Casimir bounds for spins 1/2 on a 2×5 grid

All 10 sites have spin s = 1/2. H = Σ J Sᵢ·Sⱼ over 13 bonds:
J = 1 on 1–2, 1–6, 2–3, 2–7, 3–4, 3–8, 4–5, 4–9, 5–10, 6–7, 7–8, 8–9, 9–10
Bound E₀, the lowest of its 1024 energies, by splitting H into solvable pieces.

Bounds are rounded outwards (lower ones down, upper ones up). Gaps, the slack and its shares come from the printed numbers.

If H is a sum of pieces, E₀ is at least the sum of their lowest eigenvalues. S(A) sums the spins on the sites A, so S(A)² = Σ s(s+1) + 2Σ Sᵢ·Sⱼ. Two such spins of sizes a and b, coupled to c (written a ⊗ b → c), have S(A)·S(B) = [c(c+1) − a(a+1) − b(b+1)]/2. Images are under the 4 symmetries generated by (1 5)(2 4)(6 10)(7 9) and (1 6)(2 7)(3 8)(4 9)(5 10).

Minimizing each bond, E₀ ≥ −13×(1/2)×(1/2 + 1) = −9.75. That would need S₂·S(1,3,7) = −3×0.75 = −2.25, below its minimum −1.25.

A star is a site with some of its neighbours. A linear program shares the couplings among stars:
  0.5 S₂·S(1,3,7) ≥ −0.5×(1/2)×(3/2 + 1) = −0.625; likewise S₄·S(3,5,9), S₇·S(2,6,8) and S₉·S(4,8,10)
  0.5 S₃·S(2,4,8) ≥ −0.5×(1/2)×(3/2 + 1) = −0.625; likewise S₈·S(3,7,9)
  0.5 S₁·S(2,6) ≥ −0.5×(1/2)×(1 + 1) = −0.5; likewise S₅·S(4,10), S₆·S(1,7) and S₁₀·S(5,9)
Pairs in several pieces get their full J: 2×0.5 = 1 on 1–2, 1–6, 2–3, 2–7, 3–8 (and pairs equivalent by symmetry). So E₀ ≥ −4×0.625 − 2×0.625 − 4×0.5 = −5.75. Bicliques such as S(1,7)·S(2,6) gain nothing.

Any state's mean energy bounds E₀ from above. A collinear state with 2, 4, 6, 8, 10 down satisfies every bond and gives −13×0.25 = −3.25. In a coupled state Sᵢ acts as gᵢS(A) (projection theorem), with g = 1 at first. Joining A to B adds the energy K times the product S(A)·S(B), where K = Σ J gᵢgⱼ over the bonds between them:
  Align S(2,6) to 1: g = 1/2.
  Align S(5,9) to 1: g = 1/2.
  S(5,9) with S₁₀, 1 ⊗ 1/2 → 1/2: product (0.75 − 2 − 0.75)/2 = −1, K = 2×1×(1/2) = 1, energy −1; g scales by (2 − 1)/0.75 = 4/3 and −1/3.
  S₃ with S(5,9,10), 1/2 ⊗ 1/2 → 1: product (2 − 0.75 − 0.75)/2 = 0.25, K = 0, energy 0; g scales by 1/2 and 1/2.
  S(3,5,9,10) with S₄, 1 ⊗ 1/2 → 1/2: product (0.75 − 2 − 0.75)/2 = −1, K = 1×(1/2) + 2×1×(1/3) = 7/6, energy −7/6; g scales by (2 − 1)/0.75 = 4/3 and −1/3.
  S₁ with S(2,6), 1/2 ⊗ 1 → 1/2: product (0.75 − 0.75 − 2)/2 = −1, K = 2×1×(1/2) = 1, energy −1; g scales by (0.75 − 1)/0.75 = −1/3 and 4/3.
  S(1,2,6) with S₈, 1/2 ⊗ 1/2 → 1: product (2 − 0.75 − 0.75)/2 = 0.25, K = 0, energy 0; g scales by 1/2 and 1/2.
  S(1,2,6,8) with S₇, 1 ⊗ 1/2 → 1/2: product (0.75 − 2 − 0.75)/2 = −1, K = 2×1×(1/3) + 1×(1/2) = 7/6, energy −7/6; g scales by (2 − 1)/0.75 = 4/3 and −1/3.
  S(1,2,6,7,8) with S(3,4,5,9,10), 1/2 ⊗ 1/2 → 0: product (0 − 0.75 − 0.75)/2 = −0.75, K = 2×1×(4/9)×(2/3) + 1×(2/3)×(2/3) = 28/27, energy −7/9.
So E₀ ≤ −2×1 − 2×7/6 − 7/9 = −46/9, with S = 0.

method | certified E₀ | relative gap to −5.4467
13 bonds | ≥ −9.7500 | 79%
+ 28 stars | ≥ −5.7500 | 5.6%
+ 4 bicliques | ≥ −5.7500 | 5.6%
+ mixtures of S(A)², S(B)², S(A)·S(B) (0.3 s) | ≥ −5.7500 | 5.6%
SDP, ⟨O†O⟩ ≥ 0 for O linear in the spins (15 moments, <0.1 s) | ≥ −9.7501 | 79%
SDP, O quadratic (193 moments, 0.2 s) | ≥ −5.4523 | 0.10%
collinear | ≤ −3.2500 | 40%
coupled | ≤ −5.1111 | 6.2%
diagonalization (blocks ≤ 90, <0.1 s) | −5.4468 to −5.4467 | 0

Uncertified ⟨Sᵢ·Sⱼ⟩, averaged over images, in the ground state (coupled state in brackets): −0.418 (−0.417) on 1–2, −0.548 (−0.500) on 1–6, −0.336 (−0.361) on 2–3, −0.432 (−0.333) on 2–7, −0.474 (−0.333) on 3–8. The last split's slack, −5.4467 + 5.75 = 0.3033, divides among its pieces by how far their means in that state (from unrounded correlations) exceed their minima:
piece | mean | minimum | share with images
0.5 S₂·S(1,3,7) | −0.5928 | −0.625 | 42%
0.5 S₃·S(2,4,8) | −0.5727 | −0.625 | 34%
0.5 S₁·S(2,6) | −0.4825 | −0.5 | 23%
Rounding makes the shares total 99%.

Diagonalization finds S = 0 for the ground state. It puts other total spins, led by 1, above −4.7331, so at least 0.7136 higher.